Diamagnetism and the Landau bound combined

A particle in the plane has H = Π² + V, where Π = p − A and ħ = 2m = 1. The field curl A is B = 4r² + 2, and V = 3r. Enclose its lowest energy E₀ over all angular momenta.

Bounds are rounded outwards (lower ones down, upper ones up). Gaps and percentages come from the rounded numbers as printed.

As [Π₁, Π₂] = iB, Π² − B is a square. By the diamagnetic inequality also Π² ≥ div W − W² for any radial field W, with div W = W′ + W/r. Mixing them in shares θ and 1 − θ gives H ≥ U = V + θB + (1 − θ)(div W − W²).

θ = 1 has U = 4r² + 3r + 2, and so E₀ ≥ 2.

θ = 0 with W = 1 has
  U = 3r + (1/r − 1) = 3r − 1 + 1/r
  r(U − 17/7) = 3r² − 24r/7 + 1 = 3(r − 4/7)² + 1/49 ≥ 0
so E₀ ≥ 17/7 > 2.428.

θ = 2/3 with W = 8r/3 + 2/3 has
  U = 3r + (2/3)(4r² + 2) + (1/3)(−64r²/9 − 32r/9 + 44/9 + 2/(3r)) = 8r²/27 + 49r/27 + 80/27 + 2/(9r)
  r(U − 17/4) = 8r³/27 + 49r²/27 − 139r/108 + 2/9 = (r − 1/3)²(8r/27 + 2) + r²/81 + 13r/972 ≥ 0
so E₀ ≥ 17/4 = 4.25.

Upper bound. Take A azimuthal, of size r³ + r. Radial states see the potential r⁶ + 2r⁴ + r² + 3r. The state ψ = e^(−a²r²/2) has ⟨rⁿ⁺²⟩/⟨rⁿ⟩ = (n + 2)/(2a²) and ⟨r⟩ = √π/(2a), and kinetic energy a². So ⟨H⟩ = a² + 6/a⁶ + 4/a⁴ + 1/a² + 3√π/(2a), which has a minimum near a = 1.69, and a = 5/3 gives E₀ ≤ 25/9 + 4374/15625 + 324/625 + 9/25 + 9√π/10 < 5.532.

So 4.250 ≤ E₀ ≤ 5.532, a gap of 33% of ⟨Π²⟩ (3.89). Numerically (uncertified) E₀ ≈ 5.4938. On the same scale the lower bounds 2.000, 2.428 and 4.250 miss it by 90%, 79% and 32%, and the upper by 0.98%.